Bounds on the charge gap of 1,8-naphthoquinodimethane in the Pariser–Parr–Pople model

The molecule is C₁₂H₁₀, with the SMILES [CH2]c1cccc2cccc([CH2])c12. Its 12 carbons, numbered in that order, have one π orbital each, and the 13 bonds are 1–2–…–11, 2–12, 6–12 and 10–12. The Hamiltonian is H = −t Σ hᵢⱼ + U Σ nᵢ↑nᵢ↓ + Σ Vᵢⱼ(nᵢ − 1)(nⱼ − 1), where hᵢⱼ = Σσ (c†ᵢσ cⱼσ + h.c.) hops along a bond. Here t = 2.4 eV and U = 11.13 eV. The geometry is idealized as flat, with bonds of 1.4 Å, regular rings and radial bonds from the rings. The last sum has each pair of atoms once. At r Å apart, Vᵢⱼ is the Mataga–Nishimoto form U/(1 + Ur/14.4) rounded to 0.01 eV, which at the shortest distances gives 5.35 eV at 1.40 Å, 3.87 eV at 2.425 Å and 3.52 eV at 2.80 Å.

E(N) is the lowest energy of this finite lattice model with N π electrons and any spin. We bound Δ = E(13) + E(11) − 2E(12), the model's ionization energy less its electron affinity.

Bounds are rounded outwards (lower ones down, upper ones up). Differences and percentages come from the printed numbers.

The Hückel levels are ±5.746, ±4.157, ±3.614, ±2.400 (twice) and 0 (twice) eV, so 12 free electrons leave an open shell, with two in the two orbitals at 0 eV. The interaction alone is least for occupations such as 111111111110, 111111111111 and 211111111111, with 11, 12 and 13 electrons. The graph is bipartite, so particle–hole symmetry gives E(13) = E(11) + 11.13 eV.

energy | N = 11 | N = 12 | N = 13 | second difference
free electrons | −36.634 | −36.634 | −36.634 | 0.000
least interaction energy | 0 | 0 | 11.13 | 11.13
best determinant found (upper bounds) | −22.684 | −20.622 | −11.554 | 7.006
Lanczos vector (upper bounds) | −25.151 | −22.605 | −14.021 | 6.038

The Lanczos vectors have spins 1/2, 1 and 1/2. To prove Δ > 0, lower bounds on E(11) and E(13) must add up to more than 2×(−22.605) = −45.210 eV. For each N we minimize ⟨H⟩ over moments for which ⟨A†B⟩ is a positive semidefinite matrix and ⟨A†(Σnᵢ − N)⟩ = 0, averaging over the symmetry (1↔11, 2↔10, 3↔9, 4↔8, 5↔7), and verify the dual solution in interval arithmetic. For N = 11 and 13 every multiplet has a member with total Sᶻ = ½, so that is fixed too. Rung 0 draws A and B from 1, cᵢσ, nᵢ, nᵢ↑nᵢ↓, cᵢ↑cᵢ↓ and the spins Sᵢ, and each later rung adds a family, all together with adjoints, spin-rotated images and i ↔ j.

rung | added | most moments | seconds | E(11) ≥ | E(12) ≥ | E(13) ≥ | Δ ≥ | Δ ≤
0 | – | 474 | 0.6 | −37.723 | −36.635 | −26.593 | −19.106 | 34.098
1 | nᵢ↓cᵢ↑ on the 12 atoms | 680 | 0.9 | −29.794 | −26.977 | −18.664 | −3.248 | 14.782
2 | c†ᵢσ cⱼσ′ and cᵢσ cⱼσ′ on the 13 bonds | 1966 | 15 | −27.804 | −25.135 | −16.674 | 0.732 | 11.098
3 | Sᶻᵢcⱼ↑ + S⁻ᵢcⱼ↓ on the 13 bonds | 2738 | 30 | −26.912 | −23.901 | −15.782 | 2.516 | 8.630
4 | nᵢcⱼ↑ on the 13 bonds | 4024 | 69 | −26.655 | −23.680 | −15.525 | 3.030 | 8.188

Rung 2 is the first to prove Δ > 0. By the last, 12 electrons are favoured over both 11 and 13 for every chemical potential between −22.605 + 26.655 = 4.050 and −15.525 + 22.605 = 7.080 eV. The last brackets on the three energies are 1.504, 1.075 and 1.504 eV wide, which makes that on Δ 5.158 eV wide, or 85% of the trial states' |Δ|.

Rung 3 gives these bounds when it is told less about the sector.

rung 3 with | E(11) ≥ | E(12) ≥ | E(13) ≥ | Δ ≥ | Δ ≤
no condition on Sᶻ | −27.034 | −23.901 | −15.904 | 2.272 | 8.630
only ⟨Σnᵢ⟩ = N | −27.034 | −23.901 | −15.904 | 2.272 | 8.630

These are some of the last rung's uncertified moments, with the symmetry-averaged trial states' in brackets.

moment | N = 11 | N = 12 | N = 13
⟨n₁⟩ | 0.891 (0.886) | 1.000 (1.000) | 1.109 (1.114)
⟨n₂⟩ | 0.947 (0.968) | 1.000 (1.000) | 1.053 (1.032)
⟨n₃⟩ | 0.891 (0.866) | 1.000 (1.000) | 1.109 (1.134)
⟨n₄⟩ | 0.924 (0.946) | 1.000 (1.000) | 1.077 (1.054)
⟨n₅⟩ | 0.889 (0.850) | 1.000 (1.000) | 1.111 (1.150)
⟨n₆⟩ | 0.958 (0.979) | 1.000 (1.000) | 1.042 (1.021)
⟨n₁₂⟩ | 0.957 (0.990) | 1.000 (1.000) | 1.043 (1.010)
Σ⟨nᵢ↑nᵢ↓⟩ | 1.337 (1.544) | 1.685 (1.795) | 2.337 (2.544)

For the plain Hubbard model on the same graph, in units of t, rung 2 gives:

model | E(11) | E(12) | E(13) | Δ ≥ | trial Δ | Δ ≤
Hubbard, U = 1t | [−13.238, −12.993] | [−12.991, −12.643] | [−12.238, −11.993] | −0.190 | 0.300 | 0.996
Hubbard, U = 2t | [−11.754, −11.116] | [−11.141, −10.424] | [−9.754, −9.116] | −0.660 | 0.616 | 2.050
Hubbard, U = 4t | [−9.701, −8.425] | [−8.443, −7.176] | [−5.701, −4.425] | −1.050 | 1.502 | 4.036